How much charge puts FH⁹⁺'s 2pπ level at −12.5?

An electron in ℝ³ has H = −½Δ − λ(9/r_A + 1/r_B) in atomic units, with A and B fixed 1 apart. 2pπ is the lowest level with axial angular momentum 1. We enclose the coupling λ at which its energy is −12.5.

Bounds are rounded outwards (lower ones down, upper ones up), and the denominator ⟨P·WP⟩ is rounded down. Gaps come from the printed bounds.

Put ξ = r_A+r_B, η = r_B−r_A and ψ = (x+iy)e^(−2.5ξ)P(ξ,η), with AB along z. Times 2r_Ar_B, the equation becomes LP = λWP, with W = 10ξ + 8η ≥ 2 and
LP = −(ξ²−1)(P_ξξ − 5P_ξ) − 4ξ(P_ξ − 2.5P) − (1−η²)(P_ηη − 6.25P) + 4ηP_η.
L is symmetric for the weight [(ξ²−1)(1−η²)]e^(−5ξ), under which ξ and η are independent, with ⟨ξ⟩ = 43/30, ⟨ξ²⟩ = 161/75, ⟨η²⟩ = 1/5, ⟨η⁴⟩ = 3/35, ⟨η⁶⟩ = 1/21, ⟨η⁸⟩ = 1/33, ⟨η¹⁰⟩ = 3/143 and ⟨η¹²⟩ = 1/65.

λ is the lowest eigenvalue of this problem, and Temple's bound needs a floor ρ under the second. The values of 1/λ are the eigenvalues of the attraction relative to −½Δ + 12.5. For one charge Z they are (1/5)Z times 1/2 (once), 1/3, 1/4, …, from hydrogen's levels at m = 1. By Weyl's inequality, the sum's second is at most A's second plus B's first. So 1/λ₂ ≤ (9/5)(1/3) + (1/5)(1/2), and ρ = 10/7 will do. Adding the two top ones already gives λ ≥ 1.

L acts as
L(1) = 6.25 + 10ξ − 6.25η²,
L(η) = 10.25η + 10ξη − 6.25η³,
L(η²) = −2 + 16.25η² + 10ξη² − 6.25η⁴,
L(η³) = −6η + 24.25η³ + 10ξη³ − 6.25η⁵,
L(η⁴) = −12η² + 34.25η⁴ + 10ξη⁴ − 6.25η⁶,
so P = 2 + 5η + 6η² + 5η³ + 2η⁴ has LP = 0.5 + 20ξ + 21.25η + 50ξη + 61η² + 60ξη² + 90η³ + 50ξη³ + 31η⁴ + 20ξη⁴ − 31.25η⁵ − 12.5η⁶ and WP = 20ξ + 16η + 50ξη + 40η² + 60ξη² + 48η³ + 50ξη³ + 40η⁴ + 20ξη⁴ + 16η⁵.
Then ⟨P·LP⟩/⟨P·WP⟩ ≈ 501.979/470.649, the mean, is between 1.0665 and 1.0666, so λ ≤ 1.0666. The residual f = LP − 1.07WP is
0.5 − 1.4ξ + 4.13η − 3.5ξη + 18.2η² − 4.2ξη² + 38.64η³ − 3.5ξη³ − 11.8η⁴ − 1.4ξη⁴ − 48.37η⁵ − 12.5η⁶.
Averaged over η, f² is about 27.90 − 31.89ξ + 11.91ξ², and its exact coefficients give ⟨f²⟩ ≤ 7.77. The variance is at most ⟨f²/W⟩/⟨P·WP⟩, and W ≥ 2 puts that under 7.77/(2×470.649) ≤ 0.00826. Temple's bound, mean − variance/(ρ − mean), is λ ≥ 1.0665 − 0.00826/(10/7 − 1.0666) ≥ 1.043.

Goerisch's device recovers what W ≥ 2 wastes: for any polynomial w, ⟨f²/W⟩ ≤ 2⟨fw⟩ − ⟨Ww²⟩ + ⟨(f−Ww)²⟩/2. From 3.89 at w = 0, the best w of degrees (0,1) in ξ and η gives 3.46 (λ ≥ 1.0461), (1,2) gives 2.42 (λ ≥ 1.0522), (1,4) gives 0.803 (λ ≥ 1.0617), (2,6) gives 0.493 (λ ≥ 1.0636) and (4,8) gives 0.489 (λ ≥ 1.0636).

At w = 0, dropping any term but the 2 from 2 + 5η + 6η² + 5η³ + 2η⁴ leaves only λ ≤ 1.18 without 5η, only λ ≤ 1.16 without 6η², [0.37, 1.10] without 5η³ and [0.93, 1.08] without 2η⁴.

Lehmann's method maximizes Temple's bound over all P of given degrees in ξ and η, still with ρ = 10/7. The small w has the same degrees as P, and the large w, which the gap refers to, one more in ξ and two more in η. Each row raises whichever degree turns out to help more.
degrees | λ ≥ (small w) | λ ≥ (large w) | λ ≤ | gap/λ | time
(0,0) | none | none | 1.349 | – | 2 ms
(0,1) | 0.448 | 0.976 | 1.141 | 15% | 3 ms
(0,2) | 0.979 | 1.046 | 1.080 | 3.2% | 4 ms
(0,3) | 1.0460 | 1.0606 | 1.0675 | 0.65% | 6 ms
(0,4) | 1.0602 | 1.0646 | 1.0659 | 0.12% | 8 ms
(0,5) | 1.06275 | 1.06530 | 1.06577 | 0.044% | 10 ms
(1,5) | 1.065311 | 1.065511 | 1.065593 | 0.0077% | 40 ms
(1,6) | 1.065488 | 1.065568 | 1.065586 | 0.0017% | 50 ms
(2,6) | 1.0655676 | 1.0655791 | 1.0655835 | 0.00041% | 0.1 s

By scaling, charges 9 and 1 at the distance λ have the energy (−12.5)/λ². By the virial theorem, distance times energy falls as they part, so FH⁹⁺ at 1 has 2pπ above (−12.5)/1.065579 ≥ −11.74.